Exactly solvable pieces for the mixed-spin (1/2, 1) Heisenberg model on the triangle-decorated fluorite net, J = (1, 1, 1)

Spins 1/2 (A sites) and 1 (B and C sites) sit on the infinite fluorite net with an extra site joined to both ends of every bond. Its 3D cell has eleven sites (A, B1, B2, C1 to C8), and B1(1,0,0) is B1 shifted by (1,0,0) cells. Each cell's 24 bonds form three symmetry classes:
class 1, J₁ = 1: A–B1, A–B1(1,0,0), A–B1(0,1,0), A–B1(0,0,−1), A–B2, A–B2(−1,0,0), A–B2(0,−1,0), A–B2(0,0,1) (original bonds, making a connected net)
class 2, J₂ = 1: A–C1, A–C2, A–C3(0,0,−1), A–C4, A–C5, A–C6, A–C7, A–C8 (making eight-arm stars)
class 3, J₃ = 1: B1–C2(−1,0,0), B1–C3, B1–C5(0,−1,0), B1–C8, B2–C1(1,0,0), B2–C4(0,1,0), B2–C6, B2–C7(0,0,−1) (making four-arm stars)
H = Σ J Sᵢ·Sⱼ counts each bond once, with ħ = 1. Bound the ground-state energy per site, e.

Decimal bounds are rounded outwards (lower ones down, upper ones up). Gaps and percentages come from the printed numbers.

Let cₖ be the mean of ⟨S·S⟩ over class k. The classes have 8/11, 8/11 and 8/11 bonds per site, so e = (8/11)c₁ + (8/11)c₂ + (8/11)c₃. An operator inequality on a small piece, averaged over its symmetry copies, constrains c₁, c₂ and c₃ in any state. Minimizing e under such constraints gives a lower bound. A piece's sites are numbered as listed, and a sum of spins shares its letter with its quantum number.

Single bonds allow −1 ≤ c₁, c₂ ≤ 1/2 for spins 1/2 and 1 and −2 ≤ c₃ ≤ 1 for spins 1 and 1, so e ≥ −32/11, with the optimum c = (−1, −1, −2).

Stars.
(a) On the eight-arm star {A, C1, C2, C4, C5, C6, C7, C8, C3(0,0,−1)}, K = S₂+…+S₉ and T = S₁+K give S₁·K = (1/2)T(T+1) − (1/2)K(K+1) − 3/8, with minimum −9/2 at (K, T) = (8, 15/2) (next −4 at (7, 13/2), then −7/2 at (6, 11/2)). Its eight bonds of class 2 give 8c₂ ≥ −9/2, which the last optimum's −8 violates.
(b) On the eight-arm star {B1, A, A(−1,0,0), A(0,−1,0), A(0,0,1), C3, C8, C2(−1,0,0), C5(0,−1,0)}, K = S₂+…+S₉ and T = S₁+K give S₁·K = (1/2)T(T+1) − (1/2)K(K+1) − 1, with minimum −7 at (K, T) = (6, 5) (next −6 at (5, 4), then −5 at (4, 3)). Its bonds 1–2, 1–3, 1–4, 1–5 (class 1) and 1–6, 1–7, 1–8, 1–9 (class 3) give 4c₁ + 4c₃ ≥ −7, which the last optimum's −12 violates.
By (a) and (b), e = (1/11)(8c₂) + (2/11)(4c₁ + 4c₃) ≥ −9/22 − 14/11 = −37/22, now at c = (−1/2, −9/16, −5/4).

Simplices.
(c) On the triangle {A, B1, C8}, T = S₁+S₂+S₃ gives S₁·S₂ + S₁·S₃ + S₂·S₃ = (1/2)T(T+1) − 19/8, with minimum −2 at T = 1/2 (next −1/2 at 3/2, then 2 at 5/2). Its bonds 1–2 (class 1), 1–3 (class 2) and 2–3 (class 3) give c₁ + c₂ + c₃ ≥ −2, which the last optimum's −37/16 violates.
By (c), e = (8/11)(c₁ + c₂ + c₃) ≥ −16/11, now at c = (−9/16, −1/2, −15/16).

Complete multipartite pieces.
(d) On the square {A, A(1,0,0), B2, B1(1,0,0)} (opposite corners first), K = S₁+S₂, L = S₃+S₄ and T = K+L give K·L = (1/2)T(T+1) − (1/2)L(L+1) − (1/2)K(K+1), with minimum −3 at (K, L, T) = (1, 2, 1) (next −2 at (1, 1, 0)). Its four bonds of class 1 give 4c₁ ≥ −3, which the last optimum's −9/4 satisfies.
They gain nothing, as c = (−9/16, −1/2, −15/16) still satisfies the one inequality kept for these pieces.

Pieces with weighted inner bonds.
(e) On the four-triangle windmill {B1, A, C8, A(−1,0,0), C2(−1,0,0), A(0,−1,0), C5(0,−1,0), A(0,0,1), C3}, K = S₂+S₃, L = S₄+S₅, M = S₆+S₇, N = S₈+S₉, P = K+L+M+N and T = S₁+P give 3S₁·P + 2S₈·S₉ + 2S₆·S₇ + 2S₄·S₅ + 2S₂·S₃ = (3/2)T(T+1) − (3/2)P(P+1) + N(N+1) + M(M+1) + L(L+1) + K(K+1) − 14, with minimum −17 at (K, L, M, N, P, T) = (1/2, 1/2, 1/2, 1/2, 2, 1), (1/2, 1/2, 1/2, 3/2, 3, 2), (1/2, 1/2, 3/2, 3/2, 4, 3), (1/2, 3/2, 3/2, 3/2, 5, 4) and (3/2, 3/2, 3/2, 3/2, 6, 5) (next −14), up to swapping like groups of sites. Its four class-1, four class-2 and four class-3 bonds, counted with their weights, give 12c₁ + 8c₂ + 12c₃ ≥ −17, which the last optimum's −22 violates.
By (a) and (e), e = (1/33)(8c₂) + (2/33)(12c₁ + 8c₂ + 12c₃) ≥ −3/22 − 34/33 = −7/6, now at c = (−1/2, −9/16, −13/24).

Trial states give upper bounds.
Point the spins in a plane, with A at 0°, B1 at 255°, B2 at 105°, C1 at 255°, C2 at 105°, C3 at 45°, C4 at 105°, C5 at 255°, C6 at 255°, C7 at 105°, C8 at 105°, and turn them by 0°, 210° and 150° per cell along the three axes. Then c₁ = (1/2)cos 105°, c₂ = (1/2)cos 105° and c₃ = cos 150°, so e ≤ −0.8180.
Put C1, C2, C3, C4, C5, C6, C7 and C8 down and A, B1 and B2 up in every cell. Then 0 of 8, 8 of 8 and 8 of 8 bonds are antiparallel, so c = (1/2, −1/2, −1) and e ≤ −8/11 < −0.7272.
On each antiparallel bond, with i up and j down, now apply exp(−2iθ SˣᵢSʸⱼ), and write s = sin θ, u = cos θ. These gates commute, and a partner of spin S shortens a site's mean spin by u^(2S). Summing 2S over a site's partners gives m = 16 (A), 8 (B1, B2) and 3 (C1, C2, C3, C4, C5, C6, C7, C8). With g = uᵐ⁻¹, a gated bond's ⟨S·S⟩ is multiplied by gᵢgⱼ + s(gᵢ + gⱼ), and any other's by u^(2S) for each partner that its ends don't share:
  c₁ = (1/2)u²⁰
  c₂ = −(1/2)u¹⁷ − (1/2)su² − (1/2)su¹⁵
  c₃ = −u⁹ − su² − su⁷
At s = 0.25, c ≈ (0.2622, −0.4831, −1.1818) and e ≤ −1.0201.
Or isolate the bond {A, C1}, the four-arm star {B1, C3, C8, C2(−1,0,0), C5(0,−1,0)} and the three-arm star {B2, C6, C4(0,1,0), C7(0,0,−1)}, repeated in every cell. Rotation-averaged ground states make all other bonds vanish. On {B1, C3, C8, C2(−1,0,0), C5(0,−1,0)}, K = S₂+S₃+S₄+S₅ and T = S₁+K give S₁·K = (1/2)T(T+1) − (1/2)K(K+1) − 1, with minimum −5 at (K, T) = (4, 3). On {B2, C6, C4(0,1,0), C7(0,0,−1)}, K = S₂+S₃+S₄ and T = S₁+K give S₁·K = (1/2)T(T+1) − (1/2)K(K+1) − 1, with minimum −4 at (K, T) = (3, 2). So e ≤ (−1 − 5 − 4)/11 = −10/11 < −0.9090.

Each row keeps the pieces above it, except in the last column. Gaps run from the exact fractions above to the −1.0201 of the gated state, relative to its magnitude.
pieces added | inequalities kept for these pieces (the strongest for each left side) | e ≥ | gap | e ≥ from these and single bonds
single bonds | 6 | −2.9091 | 185% | −2.9091
stars | 10 | −1.6819 | 65% | −1.6819
simplices | 1 | −1.4546 | 43% | −1.4546
complete multipartite pieces | 1 | −1.4546 | 43% | −2.7273
pieces with weighted inner bonds | 16 | −1.1667 | 14% | −1.2728
The last column also rests on:
  for complete multipartite pieces, e = (8/11)c₂ + (8/11)c₃ + (2/11)(4c₁) ≥ −8/11 − 16/11 − 6/11 = −30/11
  for pieces with weighted inner bonds, e = (8/33)c₂ + (2/33)(12c₁ + 8c₂ + 12c₃) ≥ −8/33 − 34/33 = −14/11
Of the inequalities kept in all rows together, 23 aren't printed above, as no bound in the table needs them.

So −1.1667 ≤ e ≤ −1.0201. The gated state leaves slack 0.6352 in (a) and 2.1000 in (e). Multiplied by 1/33 and 2/33, that is 13% and 87% of the gap of 0.1466. With e ≤ −1.0201, the inequalities above force c₁ ≥ −0.750; −0.563 ≤ c₂ ≤ 0.043; −1.945 ≤ c₃ ≤ −0.090.

Varying J₃ alone also uses:
  4c₃ ≥ −5, from equal weights on the four-arm star {B1, C3, C8, C2(−1,0,0), C5(0,−1,0)}
  8c₁ + 8c₂ ≥ −17/2, from equal weights on the 16-arm star {A, B1, B2, C1, C2, C4, C5, C6, C7, C8, B1(1,0,0), B1(0,1,0), B1(0,0,−1), B2(−1,0,0), B2(0,−1,0), B2(0,0,1), C3(0,0,−1)}
The bound is then a broken line:
J₃ | optimal c | e ≥
0 to 1 | (−1/2, −9/16, −13/24) | −17/22 − (13/33)J₃
1 to 2 | (5/24, −9/16, −5/4) | −17/66 − (10/11)J₃